An exciton in a square quantum well in a magnetic field

An electron and a hole with m_h/m_e = 1.5 lie between hard walls at z = 0 and 0.25. With p their relative momentum in the plane and r their distance, H = ½(p + A)² − 0.3∂²/∂z_e² − 0.2∂²/∂z_h² − 1/r, and A = 2.5(−y, x), in effective atomic units. In the continuum, enclose E, the lowest level with L_z = 0 that is even about the midplane, measured from 8π² + 2.5.

Bounds are rounded outwards (lower ones down, upper ones up), with the costs Δ rounded down, and θ and the lowest K up. Percentages come from the printed bounds, and the one after “at most” is rounded up.

With ρ the distance in the plane, 1/r ≤ 1/ρ, and dropping the diamagnetic term gives the two-dimensional level n = 1/2, E ≥ −2 − 2.5, the last term being B(L_z − 1)/2.

Subband n is sin(nπz/0.25). The next six pairs of electron and hole subbands of even parity, (2, 2), (1, 3), (3, 1), (2, 4), (3, 3) and (1, 5), cost 3, 16/5, 24/5, 39/5, 8 and 48/5 times 8π² more than the lowest, or at least Δ = 236, 252, 378, 615, 631 and 757. Hydrogen's ground state and the diamagnetic inequality give ⟨1/r⟩ ≤ √(2⟨K⟩) for the whole kinetic energy K. The ratio of that bound to K's excess over the threshold falls as K grows. So in the higher subbands it is greatest at their lowest K, about 319, where it's √638/236 ≤ θ = 0.11. So 0.89Δ is left after the attraction. Let V(ρ) be the elements of 1/r from the lowest subband, with V₁ the diagonal one. Keeping that subband alone, the planar well of depth V₁ bounds E from above. Completing a square with each higher subband's remaining cost gives the deeper well W = V₁ + ΣV²/(0.89Δ), which bounds it from below. The table shows three of the V. Its W sums five, unrounded, and charges the rest of the variance to the sixth Δ.
ρ | 1/ρ | V₁ | V to (2, 2) | V to (1, 3) | V to (3, 1) | variance of 1/r | W | 1.01/ρ − 0.35 + 3.125ρ²
0.01 | 100 | 32.1 | 13 | −6.7 | −6.7 | 650 | 33.8 | 101
0.02 | 50.0 | 24.1 | 7.9 | −4.2 | −4.2 | 180 | 24.7 | 50.2
0.03 | 33.3 | 19.7 | 5.4 | −2.9 | −2.9 | 69 | 19.9 | 33.3
0.05 | 20.0 | 14.5 | 2.9 | −1.6 | −1.6 | 17 | 14.6 | 19.9
0.08 | 12.5 | 10.4 | 1.4 | −0.78 | −0.78 | 3.5 | 10.4 | 12.3
0.1 | 10.0 | 8.75 | 0.92 | −0.52 | −0.52 | 1.5 | 8.75 | 9.78
0.2 | 5.00 | 4.78 | 0.19 | −0.11 | −0.11 | 0.062 | 4.79 | 4.83
0.4 | 2.50 | 2.47 | 0.029 | −0.017 | −0.017 | 0.0015 | 2.47 | 2.68
0.6 | 1.67 | 1.66 | 0.0090 | −0.0053 | −0.0053 | 1.4e-4 | 1.66 | 2.46
1 | 1.00 | 0.998 | 0.0020 | −0.0012 | −0.0012 | 6.9e-6 | 0.998 | 3.79
The last column is proved to exceed W, so E ≥ −2.5 + 0.35 − 1.01²/(2·0.5²) ≥ −4.20. The mean squared separation along z is 0.0625·(1/6 − 1/π²) ≈ 0.00408, so far out V₁ ≈ 1/ρ − 0.00204/ρ³.

Fine staircases put V₁'s level between −3.0714 and −3.0665, so E ≤ −3.0665. All the V² add up to the variance of 1/r in the lowest subband, so W's sum can stop after a few terms, with the remainder charged to the next Δ:
terms | next Δ | lower | gap/binding | seconds
0 | 236 | −3.0859 | 0.63% | 0.6
1 | 252 | −3.0852 | 0.61% | 0.6
2 | 378 | −3.0823 | 0.52% | 0.6
3 | 615 | −3.0803 | 0.45% | 0.5
5 | 757 | −3.0799 | 0.44% | 0.6
So one subband misses at most 0.44% of the binding energy, which is taken at the upper bound. The staircases' own error is 37% of the last gap.

The one-subband state has ⟨ρ⟩ ≈ 0.416 and ⟨V₁⟩ ≈ 3.62, and ⟨V²⟩/Δ is 0.84/236 ≈ 0.0036 for (2, 2), 0.24/252 ≈ 9.5e-4 for (1, 3), 0.24/378 ≈ 6.3e-4 for (3, 1), 0.083/615 ≈ 1.3e-4 for (2, 4) and 0.34/631 ≈ 5.4e-4 for (3, 3) (uncertified).

Scaling the width, with each E measured from its own subband:
width | θ | lower | upper | gap/binding
0.075 | 0.032 | −3.46506 | −3.46175 | 0.096%
0.15 | 0.064 | −3.27546 | −3.26861 | 0.21%
0.2 | 0.086 | −3.17130 | −3.16149 | 0.31%
0.25 | 0.11 | −3.0799 | −3.0665 | 0.44%
0.3 | 0.13 | −2.9984 | −2.9811 | 0.58%